16 spin-½ electrons on Haldane's sphere at 2l = 11 with Coulomb repulsion, total spin 3

N = 16 spin-½ electrons share the 12 orbitals of one Landau level on a sphere, a finite shell with l = 11/2. That is the value 2l = (3/4) N − 1 of the singlet ν = 4/3 state. With n_m the number of pairs of angular momentum 2l − m (spin triplets for odd m, singlets otherwise), and Haldane's pseudopotentials V_m as coefficients,
H = 0.9602 n₀ + 0.4908 n₁ + 0.3766 n₂ + 0.3215 n₃ + 0.2885 n₄ + 0.2667 n₅ + 0.2515 n₆ + 0.2406 n₇ + 0.2328 n₈ + 0.2275 n₉ + 0.2241 n₁₀ + 0.2225 n₁₁.
These are the rounded values for 1/r (in units of e²/εℓ) in the n = 0 Landau level, with r the chord in magnetic lengths ℓ and radius √(11/2). There is no neutralizing background. Bound the lowest energy E with total spin S = 3.

Bounds are rounded outwards (lower ones down, upper ones up), and the certificate's constant down. Gaps come from the printed numbers.

The 12 numbers n_m ≥ 0 sum to 120, of which S(S + 1)/2 + 3N(N − 2)/8 = 90 are triplets. Spread evenly over the pair states they give 45.903, the mean energy of all 9,009 states with S = S_z = 3. The best S = 3 vector in 520 occupation states (0.2 s) gives E ≤ 44.885. Gaps to the upper bound are given as shares of the 1.018 gained below that mean.

Minimizing ⟨H⟩ over mean n_m, under conditions that every state obeys, bounds E from below. The rank-k density multipole has the square G_k = 16 + 2 Σ R_k(m) n_m ≥ 0, where the 6j symbol in R_k(m) = 12(−1)^m{11/2 11/2 11−m; 11/2 11/2 k} makes it a polynomial in x = (11 − m)(12 − m)/71.5 − 1: R₁ = x, R₂ = (429 x² + 6 x − 143)/280. The spin density gives G′_k = 48 + 2 (Σ_triplet − 3 Σ_singlet) R_k n_m ≥ 0. The eight holes form h_m = n_m − (1/3) w_m ≥ 0 pairs in a channel of w_m states, so n₀ ≥ 23/3, n₁ ≥ 21, n₂ ≥ 19/3 and so on.
With G₁ alone, the minimum 37.312 has n₃ ≈ 84.93, n₄ = 30 and n₅ = 76/15, where R₁ ≈ 0.007, −0.217, −0.413 and G₁ = 0.
With G₁ and G₂ alone, the minimum 40.997 has n₁ = 670/33, n₂ = 30, n₃ ≈ 42.70 and n₁₁ ≈ 26.99, where R₂ ≈ −0.055, −0.403, −0.510, 1.000 and G₁ = G₂ = 0.
With G₁, …, G₃ alone, the minimum 42.331 has n₁ ≈ 39.27, n₂ ≈ 22.30, n₅ ≈ 19.80, n₆ ≈ 7.70 and n₇ ≈ 30.94, where R₃ ≈ −0.429, −0.393, 0.455, 0.408, 0.176 and G₁ = G₂ = G₃ = 0.
With G₁, …, G₄ alone, the minimum 43.019 has n₀ ≈ 1.25, n₁ ≈ 45.88, n₄ ≈ 20.72, n₅ ≈ 38.54, n₁₀ ≈ 8.03 and n₁₁ ≈ 5.57, where R₄ ≈ 0.181, −0.478, 0.276, −0.087, 0.720, 1.000 and G₁ = G₂ = G₃ = G₄ = 0.
Each row gives the bound, and the multipole that its minimum violates most (relative to its constant term), both from unrounded n_m.
conditions | E ≥ | gap | worst multipole | time
G_k, k ≤ 1 | 37.312 | 744% | G₂ = −100 | <1 ms
G_k, k ≤ 2 | 40.997 | 382% | G₃ = −83 | 1 ms
G_k, k ≤ 3 | 42.331 | 251% | G₄ = −55 | 2 ms
G_k, k ≤ 4 | 43.019 | 183% | G₅ = −73 | 2 ms
G_k, k ≤ 5 | 43.870 | 99.7% | G₆ = −27 | 3 ms
G_k, k ≤ 6 | 43.958 | 91% | G₇ = −35 | 3 ms
G_k, k ≤ 8 | 43.996 | 87% | G₉ = −21 | 4 ms
G_k, k ≤ 10 | 43.997 | 87% | G′₂ = −31 | 4 ms
all G_k, G′_k | 43.997 | 87% | all ≥ 0 | 8 ms
+ holes | 44.691 | 19% | all ≥ 0 | 20 ms
Onsager's choice, subtracting the potential's own multipole expansion, gives 43.991 (gap 88%).

A rounded certificate for the full linear program subtracts
0.1214 G₁ + 0.0564 G₂ + 0.0163 G₃ + 0.0018 G₇ + 0.3035 h₀ + 0.0098 h₄ + 0.0098 h₆ + 0.008 h₈ + 0.0134 h₁₀ + 0.0081 h₁₁ + 0.0092 (triplets − 90)
from H, leaving the constant 0.145533 and pair energies ≥ 0.371148. So E ≥ 120·0.371148 + 0.145533 ≥ 44.683. The best trial state's excess of 0.202 over that sits, by unrounded values, in G₃ (43%), G₂ (37%), h₄ (7%) and G₇ (5%), with the other 8% in smaller terms. The unrounded certificate, which isn't printed, proves the stronger 44.691.

For cubic O, O†O + OO† has no three-body part, so it constrains the n_m too. Its positivity for O = a†a†a† (T1: 28 blocks up to 4×4, 40 ms) leaves the bound as it is. Adding O = a†a†a (T2: 33 blocks up to 12×12, 0.1 s) gives 44.776 (gap 11%). In all, 44.776 ≤ E ≤ 44.885, with the lower bound from the run with T2, whose own certificate isn't printed.

The mean n_m for m ≤ 9 at each optimum, and the structure factor from all the unrounded n_m (uncertified):
m | x | spread evenly | linear program | + T1, T2 | best trial
0 | 0.85 | 8.85 | 7.67 | 7.67 | 7.67
1 | 0.54 | 28.64 | 24.46 | 25.80 | 27.20
2 | 0.26 | 7.31 | 10.33 | 9.21 | 8.51
3 | 0.01 | 23.18 | 28.47 | 25.72 | 22.70
4 | −0.22 | 5.77 | 5.00 | 5.62 | 6.39
5 | −0.41 | 17.73 | 13.41 | 17.36 | 19.00
6 | −0.58 | 4.23 | 3.67 | 3.67 | 4.04
7 | −0.72 | 12.27 | 14.70 | 12.29 | 12.66
8 | −0.83 | 2.69 | 2.33 | 2.57 | 2.39
9 | −0.92 | 6.82 | 7.96 | 7.31 | 7.02
G_k/16 for k = 1, …, 11, linear program: 0, 0, 0, 0.67, 1.05, 0.08, 0, 0.27, 0.48, 0.11, 0.14.
+ T1, T2: 0.00, 0.03, 0.14, 0.62, 0.50, 0.31, 0.22, 0.22, 0.24, 0.25, 0.21.
Best trial: 0.00, 0.08, 0.33, 0.31, 0.29, 0.38, 0.38, 0.30, 0.23, 0.21, 0.20.

The same conditions, spin by spin:
S | E ≥ | E ≤
0 | 44.750 | 44.794
1 | 44.753 | 44.838
2 | 44.761 | 44.867
3 | 44.776 | 44.885
4 | 44.824 | 44.927
The ground state must have S ≤ 3. A Zeeman term −B S_z forces S = 4 when B > 0.151, and can't when 0 ≤ B < 0.007.